Choosing moments to bound the energy of dibenzo[g,p]chrysene in the Hubbard model

The molecule is C₂₆H₁₆, with the SMILES c1ccc2c(c1)c1ccccc1c1c3ccccc3c3ccccc3c21. Its 26 carbons, numbered in that order, have one π orbital each, and the 31 bonds are 1–2–3–4–5–6, 7–8–…–26, 1–6, 4–26, 5–7, 7–12, 13–26, 14–19 and 20–25. The Hamiltonian is H = −t Σ hᵢⱼ + U Σ nᵢ↑nᵢ↓, where hᵢⱼ = Σσ (c†ᵢσ cⱼσ + h.c.) hops along a bond. Here t = 1 and U = 3, so energies are in units of t.

E₀ is the lowest energy of this finite lattice model with 26 π electrons. Which of 10 families of constraints raise a lower bound on it most cheaply?

Bounds are rounded outwards (lower ones down, upper ones up). Unless stated otherwise, gaps and percentages come from the printed numbers.

The Hückel levels are ±2.622, ±2.278, ±2.033, ±1.891, ±1.662, ±1.317, ±1.308, ±1.278, ±1 (twice), ±0.793, ±0.705 and ±0.511, so 26 free electrons close a shell below a gap of 1.022, at a total of −36.80. With the interaction, the best determinant found, which breaks spin symmetry with |n↑ − n↓| up to 0.58, gives E₀ ≤ −18.027, and a matrix-product state of bond dimension 200 gives E₀ ≤ −20.967. Their difference, 2.940, serves as the correlation energy.

A ground state makes the matrix ⟨A†B⟩ positive semidefinite for A, B in any list of operators, and has ⟨A†(Σnᵢ − 26)⟩ = 0, so the least ⟨H⟩ under these conditions is a lower bound. The first list has 1, cᵢσ, nᵢ, nᵢ↑nᵢ↓, cᵢ↑cᵢ↓, the spins Sᵢ and their adjoints. Averaging over spin rotations, particle–hole conjugation and the four permutations of the atoms that preserve H leaves 420 unknown moments, and the bound is −36.796, which up to rounding is no better than dropping the interaction. No state has the optimal moments found. They make atom 2 empty, single and double with probabilities p₀ = 0.000, p₁ = 1.000 and p₂ = 0.000, for which Cauchy–Schwarz limits √(⟨h₁₂⟩² + ⟨h₂₃⟩²) to √(8p₁)(√p₀ + √p₂) = 0.00, yet they have √(1.258² + 1.397²) = 1.88.

At atom 4 the equations of motion are
  [c₄↑, H] = −c₃↑ − c₅↑ − c₂₆↑ + 3n₄↓c₄↑,
  [n₄↓c₄↑, H] = 3n₄↓c₄↑ − (n₄↓c₃↑ − S⁻₄c₃↓ + c†₃↓c₄↑c₄↓) − (n₄↓c₅↑ − S⁻₄c₅↓ + c†₅↓c₄↑c₄↓) − (n₄↓c₂₆↑ − S⁻₄c₂₆↓ + c†₂₆↓c₄↑c₄↓).
They suggest some of these 10 candidates, each taken together with adjoints, spin-rotated images and i ↔ j:
- Hubbard operators: nᵢ↓cᵢ↑ on the 26 atoms
- bond hops: c†ᵢσ cⱼσ′ on the 31 bonds
- spin-dressed electrons: Sᶻᵢcⱼ↑ + S⁻ᵢcⱼ↓ on the 31 bonds
- charge-dressed electrons: nᵢcⱼ↑ on the 31 bonds
- electron triples: cᵢ↑cᵢ↓cⱼ↑ on the 31 bonds
- distant spin dressings: Sᶻᵢcₖ↑ + S⁻ᵢcₖ↓ on the 46 pairs i, k two bonds apart
- distant charge dressings: nᵢcₖ↑ on the 46 pairs i, k two bonds apart
- two-site density matrices: ρ ⪰ 0 on the 31 bonds
- three-site density matrices: ρ ⪰ 0 on the 46 connected triples
- stationarity conditions: ⟨[H, A†B]⟩ = 0, true of any eigenstate, for A and B of the form cᵢ↑ or nᵢ↓cᵢ↑

Each round tries every candidate left. The table gives the share of the remaining gap that it closes, and in brackets the moments that it adds. Of those that close at least 2% and a third of the round's largest share, the best per added moment is kept. A row ends when its family is kept, and too large means over 3500 moments. Nothing tried in round 5 reaches 2%, so we stop there. Figures for sets whose bounds aren't printed use unrounded values.

candidate | round 1 | round 2 | round 3 | round 4 | round 5
Hubbard operators | 88% (127)
bond hops | 77% (686) | 0% (686) | 6% (674) | 0.3% (627) | too large
spin-dressed electrons | 0% (431) | 51% (608)
charge-dressed electrons | 56% (431) | 21% (608) | 3% (1027) | 10% (969) | too large
electron triples | 0% (268) | 0% (259) | 0% (259) | 0.1% (224) | 0% (224)
distant spin dressings | 0% (794) | 20% (1070) | 29% (1737) | 22% (1714)
distant charge dressings | 0% (794) | 5% (1070) | 6% (1724) | 7% (1678) | too large
two-site density matrices | 29% (9) | 0% (0) | 0% (0) | 0% (0) | 0% (0)
three-site density matrices | 65% (428) | 12% (396) | 10% (338)
stationarity conditions | 0% (157) | 0% (117) | 0.1% (117) | 1% (105) | 1% (105)

round | added | moments | largest block | seconds for the kept set | E₀ ≥ | gap/correlation energy
1 | Hubbard operators | 547 | 14 | 0.3 | −22.867 | 65%
2 | spin-dressed electrons | 1155 | 30 | 1.3 | −21.896 | 32%
3 | three-site density matrices | 1493 | 30 | 3.1 | −21.801 | 28%
4 | distant spin dressings | 3207 | 53 | 21 | −21.621 | 22%

The spin-dressed electrons work together with the Hubbard operators: they raise the bound by under 0.001 in round 1, but by 0.971 in round 2. Once the Hubbard operators are in, the gain from bond hops falls from 12.260 to under 0.001. Leaving one family out of the final set multiplies its gap by 3.4 (Hubbard operators), 1.86 (spin-dressed electrons), 1.01 (three-site density matrices) and 1.28 (distant spin dressings).

Here are some uncertified moments of the optima found, beside the symmetry-averaged trial state's. Spin correlations are left out where the energy needn't fix them yet.

moment | round 1 | round 2 | round 4 | trial state
⟨n₁↑n₁↓⟩ | 0.119 | 0.131 | 0.135 | 0.146
⟨n₂↑n₂↓⟩ | 0.120 | 0.131 | 0.135 | 0.146
⟨n₃↑n₃↓⟩ | 0.114 | 0.128 | 0.134 | 0.145
⟨n₄↑n₄↓⟩ | 0.133 | 0.148 | 0.155 | 0.167
⟨n₅↑n₅↓⟩ | 0.131 | 0.147 | 0.155 | 0.166
⟨n₆↑n₆↓⟩ | 0.114 | 0.128 | 0.135 | 0.145
⟨n₁₃↑n₁₃↓⟩ | 0.125 | 0.143 | 0.151 | 0.165
⟨h₁₂⟩ | 1.124 | 1.109 | 1.097 | 1.100
⟨h₁₆⟩ | 1.179 | 1.197 | 1.208 | 1.236
⟨h₂₃⟩ | 1.182 | 1.200 | 1.214 | 1.239
⟨h₃₄⟩ | 1.039 | 1.042 | 1.048 | 1.048
⟨h₄₅⟩ | 0.953 | 0.976 | 0.988 | 1.043
⟨h₄,₂₆⟩ | 0.890 | 0.869 | 0.870 | 0.814
⟨h₅₆⟩ | 1.049 | 1.052 | 1.062 | 1.055
⟨S₁·S₂⟩ | – | −0.308 | −0.264 | −0.248
⟨S₁·S₆⟩ | – | −0.350 | −0.316 | −0.313
⟨S₂·S₃⟩ | – | −0.351 | −0.318 | −0.315
⟨S₃·S₄⟩ | – | −0.275 | −0.230 | −0.215
⟨S₄·S₅⟩ | – | −0.241 | −0.187 | −0.202
⟨S₄·S₂₆⟩ | – | −0.208 | −0.155 | −0.118

With the multipliers checked in interval arithmetic, the families kept give −21.621 ≤ E₀ ≤ −20.967. For other values of U, here is the bracket with the first list and Hubbard operators, and the share of it that one more family closes.

U | 1 | 2 | 4 | 8 | 16
E₀ ≤ | −30.619 | −25.343 | −17.372 | −9.724 | −5.044
E₀ ≥ | −30.993 | −26.441 | −20.025 | −13.000 | −7.332
bond hops | 0% | 0% | 0% | 0% | 0%
spin-dressed electrons | 40% | 50% | 48% | 48% | 52%
charge-dressed electrons | 19% | 21% | 20% | 18% | 16%
electron triples | 0% | 0% | 0% | 0% | 0%
distant spin dressings | 19% | 21% | 19% | 16% | 10%
distant charge dressings | 8% | 6% | 3% | 1% | 0.2%
two-site density matrices | 0% | 0% | 0% | 0% | 0%
three-site density matrices | 6% | 10% | 14% | 22% | 30%
stationarity conditions | 0% | 0% | 0% | 0% | 0%